Moments of a positive wave function for a sextic potential in four dimensions

(a) A particle in four dimensions has H = −∇² + V with V = r⁶ + r⁴ − 6r² (ħ²/2m = 1). E₀ is its lowest energy with angular momentum ℓ = 1. Enclose E₀ by the method of Handy and Bessis, with no trial state.
(b) As in (a), with ℓ = 2.

Bounds are rounded outwards (lower ones down, upper ones up). Gaps and percentages come from the rounded numbers as printed.

(a) Writing ψ = rYf(r), with Y a spherical harmonic, makes f a radial function in 6 dimensions, with ∇²f = f″ + 5f′/r and weight r⁵.

The lowest eigenfunction f is positive, so μₙ = (r²ⁿ e^(−r⁴/4 − r²/4), f) are moments of a positive measure; set μ₀ = 1. Moving H onto the test function gives Eμₙ = (H(r²ⁿ e^(−r⁴/4 − r²/4)), f), which fixes each next moment.

Eμ₀ = 3μ₀ + 7μ₁/4 gives μ₁ = (4E − 12)/7. Now μ₁ ≥ 0, that is E ≥ 3.

Eμ₁ = −12μ₀ + 5μ₁ + 23μ₂/4 gives μ₂ = (16E² − 128E + 576)/161. By Cauchy–Schwarz, μ₀μ₂ − μ₁² ≥ 0, that is −16E² + 82E + 45 ≥ 0. Its real zeros are near −0.500 and 5.6250. It is negative for E ≥ 5.63, so E₀ < 5.63.

Eμ₂ = −32μ₁ + 7μ₂ + 39μ₃/4 gives μ₃ = (64E³ − 960E² + 17664E − 51456)/6279. By Cauchy–Schwarz, μ₁μ₃ − μ₂² ≥ 0, that is −16E⁴ + 210E³ + 2079E² − 15072E + 4932 ≥ 0. Its real zeros are near −9.91, 0.344, 5.1583 and 17.5. It is negative on [3, 5.15], so E₀ > 5.15.

Eμ₃ = −60μ₂ + 9μ₃ + 55μ₄/4 gives μ₄ = (256E⁴ − 6144E³ + 254976E² − 2039808E + 7243776)/345345. By Cauchy–Schwarz, μ₂μ₄ − μ₃² ≥ 0, that is −16E⁶ + 402E⁵ + 5001E⁴ − 111360E³ − 528336E² + 4394016E + 4174704 ≥ 0. Its real zeros are near −14.0, −8.59, −0.876, 5.4983, 17.9 and 25.2. It is negative on [5.5, 5.63], so E₀ < 5.5.

So 5.15 ≤ E₀ ≤ 5.50, a gap of 3.7% of the height above the bottom of the well (9.41). Numerically (uncertified) E₀ ≈ 5.346. On the same scale the lower bounds 3.00 and 5.15 miss it by 25% and 2.1%, and the upper bounds 5.63 and 5.50 by 3.0% and 1.6%.

(b) Writing ψ = r²Yf(r), with Y a spherical harmonic, makes f a radial function in 8 dimensions, with ∇²f = f″ + 7f′/r and weight r⁷.

Eμ₀ = 4μ₀ + 15μ₁/4 gives μ₁ = (4E − 16)/15. Now μ₁ ≥ 0, that is E ≥ 4.

Eμ₁ = −16μ₀ + 6μ₁ + 31μ₂/4 gives μ₂ = (16E² − 160E + 1344)/465. By Cauchy–Schwarz, μ₀μ₂ − μ₁² ≥ 0, that is −8E² + 49E + 382 ≥ 0. Its real zeros are near −4.50 and 10.6209. It is negative for E ≥ 10.63, so E₀ < 10.63.

Eμ₂ = −40μ₁ + 8μ₂ + 47μ₃/4 gives μ₃ = (64E³ − 1152E² + 30336E − 122368)/21855. By Cauchy–Schwarz, μ₁μ₃ − μ₂² ≥ 0, that is −8E⁴ + 129E³ + 2165E² − 19544E − 47272 ≥ 0. Its real zeros are near −13.9, −2.03, 9.2246 and 22.8. It is negative on [4, 9.22], so E₀ > 9.22.

So 9.22 ≤ E₀ ≤ 10.63, a gap of 10% of the height above the bottom of the well (14.0). Numerically (uncertified) E₀ ≈ 9.896. On the same scale the lower bounds 4.00 and 9.22 miss it by 42% and 4.8%, and the upper by 5.2%.